⁹¹Tc in the p1/2–g9/2 shell model with pairing and quadrupole forces, spin 11/2

⁹¹Tc is modelled as five protons and ten neutrons outside an inert ⁷⁶Sr core, in the finite basis of the orbits 1p1/2 and 0g9/2 at ε = 0 and 0.9 MeV. They interact only through isovector pairing of time-reversed states, with G = 0.25 MeV (so that a J = 0 pair in one orbit gains (j + ½)G), and the force −0.05 MeV·(r₁r₂/b²)² P₂(cos θ₁₂) between distinct nucleons, for oscillator orbitals of length b. Bound E, the lowest of the 340 levels with spin I = 11/2 and either parity.

After allowing for any numerical error, bounds are rounded outwards (lower ones down, upper ones up). Gaps come from the printed numbers.

Diagonal elements of the interaction V, in MeV:
p1/2–p1/2, J = 0, 1: −0.25, 0
p1/2–g9/2, J = 4, 5: 0, 0 (T = 0) and 0, 0 (T = 1)
g9/2–g9/2, J = 0…9: −1.62, −0.32, −0.24, −0.13, −0.01, 0.11, 0.18, 0.18, 0.07, −0.20
Between J = 0 pairs in p1/2, g9/2, V ≈ [−0.25, −0.56; −0.56, −1.62].

Average over all determinants of protons (p1/2)² (g9/2)³, neutrons (p1/2)² (g9/2)⁸. Pair counts times means of the unrounded V, isospin 0 then 1, are 3·0 + 3·(−0.2500) for p1/2–p1/2 and 13.2·(−0.0333) + 41.8·0.0130 for g9/2–g9/2, with a mean of 0 for the other 44 pairs. With Σε = 9.9, this centroid, taken without regard to spin, is 9.25.

H is the sum over 105 pairs of V + (ε₁ + ε₂)/14, whose lowest eigenvalues, with their (J, T), are at least −1.704 (0⁺, 1), −0.194 (1⁺, 0), −0.111 (2⁺, 1) and −0.072 (9⁺, 0). So E ≥ 105·(−1.704) ≥ −178.92. By Sasaki's bound one pair state holds at most (15 − 1)/2 = 7 pairs, so filling the multiplets gives E ≥ 21·(−1.704) + 21·(−0.194) + 63·(−0.111) ≥ −46.86.

Minimizing ⟨H⟩ over two-body density matrices that obey necessary conditions gives a lower bound. Coupled to good angular momentum, the matrix has 18 entries, with ⟨I²⟩ = 143/4 (which fixes the spin only on average) and ⟨T²⟩ ≥ 35/4. D, Q and G require ⟨O†O⟩ ≥ 0 for O = aa, a†a† and a†a, and T1 and T2 require ⟨O†O + OO†⟩ ≥ 0 for a†a†a† and a†a†a, in blocks labelled by the rank, parity and isospin of O. Where a row's optimum clearly violates a block not yet imposed, one is named. The last row gives up isospin averaging, to fix exactly Z = 5 valence protons.
conditions | blocks, largest size | E ≥ | gap | violated eigenvalue | time
D | 14, 2 | −91.83 | 4537% | G(1⁺, 0): −20 | 10 ms
DQ | 28, 2 | −23.07 | 1383% | G(1⁺, 0): −2.5 | 20 ms
DG | 38, 2 | 2.15 | 226% | Q(1⁺, 0): −0.12 | 40 ms
DQG | 52, 2 | 2.73 | 199% | T2(3/2⁺, 1/2): −0.34 | 40 ms
+T1 | 93, 5 | 3.48 | 165% | T2(5/2⁺, 1/2): −0.16 | 0.1 s
+T2 | 140, 16 | 4.93 | 98% | – | 0.2 s
+sharp Z | 156, 32 | 5.09 | 91% | – | 0.6 s
From above, diagonalization in the better parity sector (1,131 states, 0.6 s) gives 7.07. So 5.09 ≤ E ≤ 7.07 MeV, with the lower bound from the +sharp Z row, whose own certificate isn't printed. Gaps to that upper bound are shares of 2.18 MeV, the trial state's gain below the centroid.

In the trial state, the DQG certificate's squares make up its gap of 4.34 MeV (G 83%, Q 17%). Of its 24 G blocks, these matter most. Listed, from unrounded values, are the lowest eigenvalue at the DQ optimum, the MeV lost if the block is dropped, its squares' value in the trial state, and the main transitions in its leading square.
block | eigenvalue | loss | value | transitions
(3⁺, 0) | −1.16 | 1.1 | 0.81 | 100% g9/2→g9/2
(7⁺, 0) | −0.98 | 0.37 | 0.67 | 100% g9/2→g9/2
(9⁺, 0) | −0.97 | 0.33 | 0.32 | 100% g9/2→g9/2
(5⁺, 0) | −1.14 | 0.33 | 0.37 | 100% g9/2→g9/2
(5⁻, 0) | −1.60 | 0.32 | 0.09 | 92% g9/2→p1/2, 8% p1/2→g9/2
(4⁻, 0) | −1.60 | 0.29 | 0.07 | 93% g9/2→p1/2, 7% p1/2→g9/2
(1⁺, 1) | −0.60 | 0.25 | 0.87 | 100% g9/2→g9/2
(1⁺, 0) | −2.52 | 0.18 | <0.001 | 99% p1/2→p1/2

The orbits' occupations (uncertified), and the number of pairs in the fullest J = 0 isotriplet:
optimum | p1/2 | g9/2 | pairs
DQ | 2.56 | 12.44 | 19.97
DQG | 3.59 | 11.41 | 3.62
+T1 | 3.15 | 11.85 | 3.83
+T2 | 3.51 | 11.49 | 3.37
diagonalization | 3.86 | 11.14 | 2.93

With ⟨H⟩ ≤ 7.07 added, the last rung proves that the lowest state has, on average, 1.73 to 4.00 nucleons in p1/2 and 10.99 to 13.27 in g9/2.